Casimir bounds for Cr₁₀ as a gyroelongated square bipyramid

All 10 sites are Cr³⁺ (s = 3/2). H = Σ J Sᵢ·Sⱼ over 24 bonds (model values, cm⁻¹):
J = 16 on the path 1–2–…–8, 1–4, 1–5, 1–6, 1–9, 2–6, 2–7, 2–9, 3–7, 3–8, 3–9, 4–8, 4–9, 5–8, 5–10, 6–10, 7–10, 8–10
Bound E₀, the lowest of its 1,048,576 energies, by splitting H into solvable pieces.

Bounds are rounded outwards (lower ones down, upper ones up). Gaps, the slack and its shares come from the printed numbers.

If H is a sum of pieces, E₀ is at least the sum of their lowest eigenvalues. S(A) sums the spins on the sites A, so S(A)² = Σ s(s+1) + 2Σ Sᵢ·Sⱼ. Two such spins of sizes a and b, coupled to c (written a ⊗ b → c), have S(A)·S(B) = [c(c+1) − a(a+1) − b(b+1)]/2. Images are under the 16 symmetries generated by (1 2)(3 4)(5 7), (1 4 3 2)(5 8 7 6) and (1 5 4 8 3 7 2 6)(9 10).

Minimizing each bond, E₀ ≥ −24×16×(3/2)×(3/2 + 1) = −1440. That would need S₁·S(2,4,5,6,9) = −5×3.75 = −18.75, below its minimum −12.75.

A star is a site with some of its neighbours. A linear program shares the couplings among stars:
  8 S₁·S(2,4,5,6,9) ≥ −8×(3/2)×(15/2 + 1) = −102 [8 images]
  8 S₉·S(1,2,3,4) ≥ −8×(3/2)×(6 + 1) = −84; likewise S₁₀·S(5,6,7,8)
Pairs in several pieces get their full J: 2×8 = 16 on 1–2, 1–5, 1–9 (and pairs equivalent by symmetry). So E₀ ≥ −8×102 − 2×84 = −984. No weights do better: ⟨Sᵢ·Sⱼ⟩ = −2.25 on 1–2, 1–4, 2–3, 3–4, 5–6, 5–8, 6–7, 7–8; −2.8125 on 1–5, 1–6, 2–6, 2–7, 3–7, 3–8, 4–5, 4–8; −2.625 on 1–9, 2–9, 3–9, 4–9, 5–10, 6–10, 7–10, 8–10 obeys all such inequalities at this energy. But it makes S(1,2,6)² = 11.25 + 2×(−2.25 − 2×2.8125) = −4.5, below its minimum 0.75.

Adding triangles:
  4 S(1,2,6)² ≥ 4×(1/2)×(3/2) = 3 [8 images]
  4 S(1,2,9)² ≥ 4×(1/2)×(3/2) = 3 [8 images]
Pairs in several pieces get their full J: 2×8 = 16 on 1–2, 1–5, 1–9 (and pairs equivalent by symmetry). Subtract the squares' s(s+1) terms, 192×3.75 = 720. So E₀ ≥ 8×3 + 8×3 − 720 = −672. Bicliques such as S(1,3)·S(2,4,9) gain nothing.

S(A)², S(B)² and S(A)·S(B) commute, so mixed pieces are solvable too, bonded or not:
  (23/5) S₁·S(2,4,5,6,9) + (39/40) S(2,4,5,6,9)² is least at 3/2 ⊗ 7/2 → 2: (23/5)×(−27/4) + (39/40)×(63/4) = −2511/160 [8 images]
  −(39/20) S₁·S(3,7,8,10) + (29/40) S(3,7,8,10)² is least at 3/2 ⊗ 2 → 7/2: −(39/20)×3 + (29/40)×6 = −3/2 [8 images]
  (23/5) S₉·S(1,2,3,4) + (21/20) S(1,2,3,4)² is least at 3/2 ⊗ 3 → 3/2: (23/5)×(−6) + (21/20)×12 = −15 [2 images]
  −(17/5) S₉·S(5,6,7,8) + (13/20) S(5,6,7,8)² is least at 3/2 ⊗ 3 → 9/2: −(17/5)×(9/2) + (13/20)×12 = −15/2 [2 images]
  −(17/5) S₁·S₃ ≥ −(17/5)×(3/2)×(3/2) = −153/20; likewise S₂·S₄, S₅·S₇ and S₆·S₈
Pairs in several pieces get their full J: 2×23/5 + 21/10 + 39/20 + 29/20 + 13/10 = 16 on 1–2; 21/10 + 2×39/20 + 13/10 − 2×39/20 − 17/5 = 0 on 1–3; 2×23/5 + 2×39/20 + 2×29/20 = 16 on 1–5, 1–9; 2×39/20 − 2×39/20 = 0 on 1–7; 2×39/20 + 29/20 − 39/20 − 17/5 = 0 on 1–10 (and pairs equivalent by symmetry). Subtract the squares' s(s+1) terms, (379/5)×(15/4) = 1137/4. So E₀ ≥ −8×2511/160 − 8×3/2 − 2×15 − 2×15/2 − 4×153/20 − 1137/4 = −2487/5.

Any state's mean energy bounds E₀ from above. A collinear state with 2, 4, 5, 7 down frustrates 1–6, 1–9, 2–7, 3–8, 3–9, 4–5, 6–10, 8–10 and gives −16×36 + 8×36 = −288. In a coupled state Sᵢ acts as gᵢS(A) (projection theorem), with g = 1 at first. Joining A to B adds the energy K times the product S(A)·S(B), where K = Σ J gᵢgⱼ over the bonds between them:
  Align S(1,3) to 3: g = 1/2.
  Align S(2,4) to 3: g = 1/2.
  Align S(5,7) to 3: g = 1/2.
  Align S(6,8) to 3: g = 1/2.
  S(5,7) with S(6,8), 3 ⊗ 3 → 3: product (12 − 12 − 12)/2 = −6, K = 4×16×(1/2)×(1/2) = 16, energy −96; g scales by 1/2 and 1/2.
  S(5,6,7,8) with S₁₀, 3 ⊗ 3/2 → 3/2: product (3.75 − 12 − 3.75)/2 = −6, K = 4×16×(1/4) = 16, energy −96; g scales by (12 − 6)/3.75 = 8/5 and −3/5.
  S(5,6,7,8,10) with S₉, 3/2 ⊗ 3/2 → 3: product (12 − 3.75 − 3.75)/2 = 2.25, K = 0, energy 0; g scales by 1/2 and 1/2.
  S(1,3) with S(2,4), 3 ⊗ 3 → 3: product (12 − 12 − 12)/2 = −6, K = 4×16×(1/2)×(1/2) = 16, energy −96; g scales by 1/2 and 1/2.
  S(1,2,3,4) with S(5…10), 3 ⊗ 3 → 0: product (0 − 12 − 12)/2 = −12, K = 8×16×(1/5)×(1/4) + 4×16×(1/4)×(1/2) = 14.4, energy −172.8.
So E₀ ≤ −3×96 − 172.8 = −460.8, with S = 0.

method | certified E₀ | relative gap to −475.42
24 bonds | ≥ −1440.00 | 203%
+ 230 stars | ≥ −984.00 | 107%
+ 16 triangles | ≥ −672.00 | 41%
+ 30 bicliques | ≥ −672.00 | 41%
24 pieces as above | ≥ −497.40 | 4.6%
best mixed pieces found (0.1 s) | ≥ −497.15 | 4.6%
SDP, ⟨O†O⟩ ≥ 0 for O linear in the spins (7 moments, <0.1 s) | ≥ −600.01 | 26%
SDP, O quadratic (99 moments, 0.1 s) | ≥ −486.62 | 2.4%
collinear | ≤ −288.00 | 39%
coupled | ≤ −460.80 | 3.1%
matrix-product state (80 multiplets kept, S = 0, 1 s) | ≤ −475.42 | 0

Uncertified ⟨Sᵢ·Sⱼ⟩, averaged over images, in the matrix-product state (coupled state in brackets): −1.45 (−1.50) on 1–2, −0.82 (−0.60) on 1–5, −1.45 (−1.50) on 1–9. The last split's slack, −475.42 + 497.4 = 21.98, divides among its pieces by how far their means in that state (from unrounded correlations) exceed their minima:
piece | mean | minimum | share with images
4.6 S₁·S(2,4,5,6,9) + 0.975 S(2,4,5,6,9)² | −14.59 | −2511/160 | 40%
−1.95 S₁·S(3,7,8,10) + 0.725 S(3,7,8,10)² | −0.69 | −1.5 | 29%
−3.4 S₁·S₃ | −6.92 | −7.65 | 13%
−3.4 S₉·S(5,6,7,8) + 0.65 S(5,6,7,8)² | −6.2 | −7.5 | 12%
4.6 S₉·S(1,2,3,4) + 1.05 S(1,2,3,4)² | −14.45 | −15 | 5%
Rounding makes the shares total 99%.